Free energy of a mixed-spin Heisenberg cluster on a bipyramid over a 6-gon

Quantum spins a, h of size 1 and b, c, d, e, f, g of size 1/2 have H = ΣJ S·S′ = a·b + a·c + a·d + a·e + a·f + a·g + b·h + c·h + d·h + e·h + f·h + g·h − (b·c + b·g + c·d + d·e + e·f + f·g). With ħ and Boltzmann's constant 1, bound F = −T ln Z at T = 2.

Bounds are rounded outwards (lower ones down, upper ones up), and the gaps between them come from the printed numbers.

There are 3² × 2⁶ = 576 states. With X = S(S + 1) = 2 and 3/4, the means mₙ of Hⁿ over them are m₁ = 0, m₂ = ΣJ²XX′/3 = (12×(3/4)×2 + 6×(3/4)²)/3 = 57/8 and, with twelve triangles, m₃ = (2/3)ΣΠ(JX) − ΣJ³XX′/6 = (2/3)(−12×9/8) − (117/8)/6 = −183/16. Exact integer traces give the next ones as 5491/32, −25665/32, 498415/64, −7183379/128.

Adding angular momenta, a·(b + c + d + e + f + g) ≥ −4, −c·(b + d) ≥ −1/2, −g·(b + f) ≥ −1/2, h·(b + c + d + e + f + g) ≥ −4 and −e·(d + f) ≥ −1/2, so H ≥ −19/2. Likewise a·(b + c + d + e + f + g) ≤ 3, −c·(b + d) ≤ 1, −g·(b + f) ≤ 1, h·(b + c + d + e + f + g) ≤ 3 and −e·(d + f) ≤ 1, so H ≤ 9.

Z/576 is the mean over the spectrum of φ(x) = exp(−(1/2)x), whose derivatives alternate in sign. A Gauss, Radau or Lobatto rule replaces the spectrum by a few weighted nodes with the same first K moments. It fixes none, one or both of those two ends as nodes, and the others are the roots of an orthogonal polynomial. By Hermite's remainder it overestimates Z if it has a node at −19/2, and otherwise underestimates it.
K = 2: Radau gives (3/41) φ(−19/2) + (38/41) φ(3/4) ≈ 8.457 + 0.637, so F ≥ −17.128.
   Radau gives (216/235) φ(−19/24) + (19/235) φ(9) ≈ 1.3655 + 0.0009, so F ≤ −13.336.
K = 3: Lobatto gives 0.045208 φ(−19/2) + 0.9173 φ(21/209) + 0.03748 φ(9) ≈ 5.2253 + 0.8724 + 0.0004, so F ≥ −16.329.
   Gauss, from the roots of 152x² + 244x − 1083, gives 0.356022 φ(−3.58996) + 0.6440 φ(1.985) ≈ 2.1430 + 0.2387, so F ≤ −14.447.
K = 4: Radau, from the roots of 61902x² − 25232x − 347601, gives 0.01706 φ(−19/2) + 0.4995 φ(−2.175) + 0.4834 φ(2.582) ≈ 1.972 + 1.482 + 0.133, so F ≥ −15.267.
   Radau, from the roots of 26850x² + 82449x − 160156, gives 0.2489 φ(−4.420) + 0.7398 φ(1.349) + 0.01130 φ(9) ≈ 2.269 + 0.377 + 0.0001, so F ≤ −14.658.
K = 5: Lobatto, from the roots of x² + 0.6920x − 5.726, gives 0.013245 φ(−19/2) + 0.4032 φ(−2.764) + 0.5791 φ(2.072) + 0.004500 φ(9) ≈ 1.531 + 1.606 + 0.206 + 5×10⁻⁵, so F ≥ −15.126.
   Gauss, from the roots of x³ + 4.3437x² − 17.111x − 19.511, gives 0.07715 φ(−6.511) + 0.5833 φ(−0.9585) + 0.3395 φ(3.126) ≈ 2.001 + 0.942 + 0.071, so F ≤ −14.918.
K = 6: Radau, from the roots of x³ + 1.0738x² − 15.778x − 1.1500, gives 0.0080695 φ(−19/2) + 0.16500 φ(−4.513) + 0.58105 φ(−0.07255) + 0.24588 φ(3.512) ≈ 0.933 + 1.576 + 0.603 + 0.042, so F ≥ −15.010.
   Radau, from the roots of x³ + 5.855x² − 12.47x − 28.53, gives 0.05491 φ(−7.050) + 0.5173 φ(−1.501) + 0.4261 φ(2.696) + 0.001650 φ(9) ≈ 1.864 + 1.096 + 0.111 + 2×10⁻⁵, so F ≤ −14.956.

Twenty traces took 0.1 s. Gaps are relative to −T ln 576 − F, which is 2.28 at the last row's midpoint, and K = 11 is skipped.
K | F ≥ | F ≤ | gap
6 | −15.010 | −14.956 | 2.4%
7 | −15.001 | −14.988 | 0.57%
8 | −14.9945 | −14.9919 | 0.11%
9 | −14.99414 | −14.99377 | 0.016%
10 | −14.993961 | −14.993890 | 0.0031%
12 | −14.9939490 | −14.9939477 | 5.7×10⁻⁵%
For the lower bound at K = 6, the bond-by-bond floor −27/2 gives −15.084.

The susceptibility has χT = tr M²e^(−H/T)/Z, with M = ΣSᶻ. The same rules bound that trace, on the spectrum weighted by M², and it is divided by the opposite bound on Z. The mean of M² over all states is ΣX/3 = 17/6, that of M²H is (2/9)ΣJXX′ = 13/4, and higher powers of H give 1049/48, 527/16, 74633/192, −23407/384. With K = 12:
T | F ≥ | F ≤ | χT ≥ | χT ≤
8 | −51.326 | −51.325 | 2.441 | 2.442
4 | −26.445 | −26.444 | 2.081 | 2.082
2 | −14.994 | −14.993 | 1.491 | 1.492
1 | −11.007 | −11.006 | 0.927 | 0.930
1/2 | −10.07 | −10.05 | 0.64 | 0.73